Adsorbed layer on the centred rectangular lattice, with V₁, V₃, V₄ and V₅

The infinite centred rectangular lattice consists of the integer points (x, y) with x + y even, with metric R² = x² + 2y². Each site has an occupation n = 0 or 1, and H = Σ V nᵢnⱼ, counting each pair once, with couplings labelled by symmetry class. The particles model adatoms on the long-bridge sites of a bcc(110) face, ignoring any lower symmetry of the substrate.

class | R² | example | pairs per site
1 | 3 | (0,0) to (1,1) | 2
3 | 8 | (0,0) to (0,2) | 1
4 | 11 | (0,0) to (3,1) | 2
5 | 12 | (0,0) to (2,2) | 2

Bound the least energy per site E₀ at each coverage θ from 0 to 1/2, for (V₁, V₃, V₄, V₅) = (5, −1, −1, 1), (20, −3, 6, 16), (6, 3, −3, 2), (8, 6, −3, 1), (5, 3, −1, 1), (6, 3, −2, 3) and (−6, 1, 3, 2).

With spatial averages θ = ⟨n⟩ and P = ⟨nᵢnⱼ⟩, the energy per site is E = 2V₁P₁ + V₃P₃ + 2V₄P₄ + 2V₅P₅. An inequality that holds in every state of a small cluster can be averaged over all the cluster's symmetry images. That makes it a linear constraint on these moments in any configuration, periodic or not. Below, a, b, c, … are the values on a cluster's sites, in order, and brackets give the classes of their pairs. Coexisting domains of two structures attain the chord between their points (θ, E). Kanamori's method proves a chord to be E₀ by writing E minus the chord as a sum of nonnegative terms.

For (5, −1, −1, 1), E = 10P₁ − P₃ − 2P₄ + 2P₅. A search of periodic cells suggests these structures, with moments (θ, P₁, P₃, P₄, P₅):
I: the empty lattice; (0, 0, 0, 0, 0); E = 0
II: particles only where x ≡ 0 mod 3 (3-site cell); (1/3, 0, 1/3, 1/3, 0); E = −1
III: vacancies only where x ≡ 0 mod 3 (3-site cell); (2/3, 1/3, 2/3, 2/3, 1/3); E = 2

On the pair a (0,0), b (0,2) [in class 3], L₁ = ⟨b(1−a)⟩ = θ − P₃ ≥ 0.
On the triangle a (1,−1), b (0,0), c (3,1) [ab in class 1; bc in 4; ac in 5], the integer N = a+b−c has ⟨N⟩ = θ and ⟨N²⟩ = 3θ + 2P₁ − 2P₄ − 2P₅, so N(N−1) ≥ 0 gives L₂ = θ + P₁ − P₄ − P₅ ≥ 0.
Chord I–II is exact, as E + 3θ = L₁ + 2L₂ + 8P₁ + 4P₅ ≥ 0.
On (0,0), (1,1), (2,2) [ab, bc in 1; ac in 5], (a+b+c−1)(a+b+c−2) ≥ 0 gives L₃ = 1 − 3θ + 2P₁ + P₅ ≥ 0.
Chord II–III is exact, as E − (9θ − 4) = L₁ + 2L₂ + 4L₃ ≥ 0.

So at chemical potential μ the ground state has θ = 1/3 for −3 < μ < 9. A linear program at fixed θ also bounds E₀, starting from the range that the one-site moment leaves each term alone (Fréchet's inequalities). At the θ of II these already give E₀ ≥ −1, which it attains. The L add nothing there.

For (20, −3, 6, 16), E = 40P₁ − 3P₃ + 12P₄ + 32P₅. The candidates are:
I: θ = 0, E = 0
IV: particles only where x ≡ 0 mod 4 (4-site cell); (1/4, 0, 1/4, 0, 0); E = −3/4
V: particles only where y ≡ 0 mod 3 (3-site cell); (1/3, 0, 0, 0, 0); E = 0
VI: particles only where x ≡ 0, 1 mod 4 (4-site cell); (1/2, 1/4, 1/2, 1/4, 0); E = 23/2

Chord I–IV is exact, as E + 3θ = 3L₁ + 40P₁ + 12P₄ + 32P₅ ≥ 0.
On a (0,0), b (2,0), c (−1,1), d (1,1), e (0,2), add these lines, whose means follow the arrows:
  a − (b + c + d + e) → −3θ
  bd + ce + de → 3P₁
  −ae → −P₃
  bc → P₄
  2be → 2P₅
  cd − ab → 0, in a further class 2, with R² = 4
Over 2⁵ states the least sum is −1, so L₄ = 1 − 3θ + 3P₁ − P₃ + P₄ + 2P₅ ≥ 0.
Chord IV–V is exact, as E − (9θ − 3) = 3L₄ + 31P₁ + 9P₄ + 26P₅ ≥ 0.
On the sites of L₂, (a+b+c−1)(a+b+c−2) ≥ 0 gives L₅ = 1 − 3θ + P₁ + P₄ + P₅ ≥ 0.
Chord V–VI is exact, as E − (69θ − 23) = 11L₃ + 3L₄ + 9L₅ + 6P₅ ≥ 0.
So θ = 1/4 for −3 < μ < 9 and θ = 1/3 for 9 < μ < 69. At θ = 1/3 the linear program's bound, with Fréchet's inequalities always kept, drops from 0 to −1 without L₄. No other single L matters there.

For (6, 3, −3, 2), E = 12P₁ + 3P₃ − 6P₄ + 4P₅. The candidates are:
I: θ = 0, E = 0
II: θ = 1/3, E = −1
VII: particles only where 3x − y ≡ 0, 2 mod 8 (4-site cell); (1/2, 1/8, 1/4, 3/8, 1/4); E = 1

On (0,0), (3,1), (0,2) [ac in 3; ab, bc in 4], (a−b+c)(a−b+c−1) ≥ 0 gives L₆ = θ + P₃ − 2P₄ ≥ 0.
Chord I–II is exact, as E + 3θ = 3L₆ + 12P₁ + 4P₅ ≥ 0.
On a (1,−1), b (−2,0), c (0,0), d (2,0), e (1,1), add:
  b − (a + c + d + e) → −3θ
  2(ac + ce) + ad + de → 6P₁
  2ae → 2P₃
  −(ab + be) → −2P₄
  cd − bc → 0, in class 2
Over 2⁵ states the least sum is −1, so L₇ = 1 − 3θ + 6P₁ + 2P₃ − 2P₄ ≥ 0.
Chord II–VII is exact, as E − (12θ − 5) = (2/3)L₂ + (14/3)L₃ + (7/3)L₆ + (1/3)L₇ ≥ 0.
So θ = 1/3 for −3 < μ < 12.

For (8, 6, −3, 1), E = 16P₁ + 6P₃ − 6P₄ + 2P₅. The candidates are:
I: θ = 0, E = 0
VIII: particles only where 2x + y ≡ 0 mod 5 (5-site cell); (1/5, 0, 0, 1/10, 0); E = −3/5
IX: particles only where 3x − y ≡ 0 mod 8 (4-site cell); (1/4, 0, 0, 1/8, 1/8); E = −1/2
V: θ = 1/3, E = 0
X: particles only where 2x + y ≡ 0, 1 mod 5 (5-site cell); (2/5, 1/10, 0, 1/5, 1/10); E = 3/5
VII: θ = 1/2, E = 7/4

Chord I–VIII is exact, as E + 3θ = 3L₆ + 16P₁ + 3P₃ + 2P₅ ≥ 0.
On a (0,0), b (2,0), c (−1,1), d (1,1), e (0,2), f (2,2), add:
  2c − (a + b + d + e + f) → −3θ
  3(bd + df) + ad + de → 8P₁
  3bf + ae → 4P₃
  −2(bc + cf) → −4P₄
  af + be → 2P₅
  ab + ef − 2cd → 0, in class 2
Over 2⁶ states the least sum is −1, so L₈ = 1 − 3θ + 8P₁ + 4P₃ − 4P₄ + 2P₅ ≥ 0.
Chord VIII–IX is exact, as E − (2θ − 1) = L₆ + L₈ + 8P₁ + P₃ ≥ 0.
Chord IX–V is exact, as E − (6θ − 2) = L₇ + L₈ + 2P₁ ≥ 0.
On the sites of L₈, add:
  2c − 2(a + b + e + f) − 3d → −9θ
  4(bd + df) + 2(ad + de) → 12P₁
  3bf + ae → 4P₃
  −2(bc + cf) → −4P₄
  af + be → 2P₅
  ab + ef − 2cd → 0, in class 2
Over 2⁶ states the least sum is −3, so L₉ = 3 − 9θ + 12P₁ + 4P₃ − 4P₄ + 2P₅ ≥ 0.
Chord V–X is exact, as E − (9θ − 3) = L₇ + (1/2)L₈ + (1/2)L₉ ≥ 0.
On (0,0), (1,1), (0,2) [ab, bc in 1; ac in 3], (a+b+c−1)(a+b+c−2) ≥ 0 gives L₁₀ = 1 − 3θ + 2P₁ + P₃ ≥ 0.
Chord X–VII is exact, as E − ((23/2)θ − 4) = (1/2)L₆ + (1/2)L₇ + L₉ + (1/2)L₁₀ ≥ 0.
So θ = 1/5 for −3 < μ < 2, θ = 1/4 for 2 < μ < 6, θ = 1/3 for 6 < μ < 9 and θ = 2/5 for 9 < μ < 23/2. At θ = 1/2 the linear program's bound drops from 7/4 to 3/2 without L₆ and 5/3 without L₁₀. No other single L matters there.

For (5, 3, −1, 1), E = 10P₁ + 3P₃ − 2P₄ + 2P₅. The candidates are:
I: θ = 0, E = 0
VIII: θ = 1/5, E = −1/5
V: θ = 1/3, E = 0
VII: θ = 1/2, E = 7/4

Chord I–VIII is exact, as E + θ = L₆ + 10P₁ + 2P₃ + 2P₅ ≥ 0.
Chord VIII–V is exact, as E − ((3/2)θ − 1/2) = (1/2)L₈ + 6P₁ + P₃ + P₅ ≥ 0.
Chord V–VII is exact, as E − ((21/2)θ − 7/2) = L₃ + (1/2)L₉ + L₁₀ ≥ 0.
So θ = 1/5 for −1 < μ < 3/2 and θ = 1/3 for 3/2 < μ < 21/2. At θ = 1/2 the linear program's bound drops from 7/4 to 25/16 without L₃ and 3/2 without L₁₀. No other single L matters there.

For (6, 3, −2, 3), E = 12P₁ + 3P₃ − 4P₄ + 6P₅. The candidates are:
I: θ = 0, E = 0
VIII: θ = 1/5, E = −2/5
II: θ = 1/3, E = −1/3
XI: particles only where y ≡ 0, 1 mod 4 (4-site cell); (1/2, 1/4, 0, 1/4, 0); E = 2

Chord I–VIII is exact, as E + 2θ = 2L₆ + 12P₁ + P₃ + 6P₅ ≥ 0.
Chord VIII–II is exact, as E − ((1/2)θ − 1/2) = L₆ + (1/2)L₈ + 8P₁ + 5P₅ ≥ 0.
On the sites of L₈, add:
  3c − (a + b + d + e + f) → −2θ
  2(bd + df) + ad + de − (ac + ce) → 4P₁
  2bf + ae → 3P₃
  −2(bc + cf) → −4P₄
  af + be → 2P₅
  ab + ef − 2cd → 0, in class 2
Over 2⁶ states the least sum is −1, so L₁₁ = 1 − 2θ + 4P₁ + 3P₃ − 4P₄ + 2P₅ ≥ 0.
Chord II–XI is exact, as E − (14θ − 5) = 4L₃ + L₁₁ ≥ 0.
So θ = 1/5 for −2 < μ < 1/2 and θ = 1/3 for 1/2 < μ < 14. At θ = 1/2 the linear program's bound drops from 2 to 7/6 without L₃. No other single L matters there.

For (−6, 1, 3, 2), E = −12P₁ + P₃ + 6P₄ + 4P₅. The candidates are:
I: θ = 0, E = 0
XII: particles only where 3x − y ≡ 0, 2, 4, 6 mod 9 (9-site cell); (4/9, 5/18, 1/3, 0, 1/9); E = −23/9
XIII: particles only where x ≡ 0, 1, 2 mod 6 (6-site cell); (1/2, 1/3, 1/2, 0, 1/6); E = −17/6

On the sites of L₃, (a−b+c)(a−b+c−1) ≥ 0 gives L₁₂ = θ − 2P₁ + P₅ ≥ 0.
On a (0,0), b (2,0), c (−3,1), d (−1,1), e (1,1), f (3,1), g (5,1), k (0,2), l (2,2), add:
  5e + 2(d + f) → 9θ
  −2(ad + bf + dk + fl) − 3(ae + be + ek + el) → −20P₁
  2(ak + bl) → 4P₃
  2(ac + bg + ck + gl) + af + bd + dl + fk → 12P₄
  al + bk → 2P₅
  ab + de + ef + kl − 2(cd + fg) → 0, in class 2
Over 2⁹ states the least sum is 0, so L₁₃ = 9θ − 20P₁ + 4P₃ + 12P₄ + 2P₅ ≥ 0.
Chord I–XII is exact, as E + (23/4)θ = (7/2)L₁₂ + (1/4)L₁₃ + 3P₄ ≥ 0.
On the sites of L₆, (a+b+c−1)(a+b+c−2) ≥ 0 gives L₁₄ = 1 − 3θ + P₃ + 2P₄ ≥ 0.
On the sites of L₁₃, add:
  4e + d + f → 6θ
  −(ad + bf + dk + fl) − 2(ae + be + ek + el) → −12P₁
  ak + bl → 2P₃
  ac + af + bd + bg + ck + dl + fk + gl → 8P₄
  ab + kl − (cd + fg) → 0, in class 2
Over 2⁹ states the least sum is 0, so L₁₅ = 3θ − 6P₁ + P₃ + 4P₄ ≥ 0.
Chord XII–XIII is exact, as E − (−5θ − 1/3) = 4L₁₂ + (1/3)L₁₄ + (2/3)L₁₅ + (8/3)P₄ ≥ 0.
So θ = 4/9 for −23/4 < μ < −5. At θ = 1/2 the linear program's bound drops from −17/6 to −15/4 without L₁₂ and −23/8 without L₁₅. No other single L matters there.

The searches whose results were kept took 0.6 s.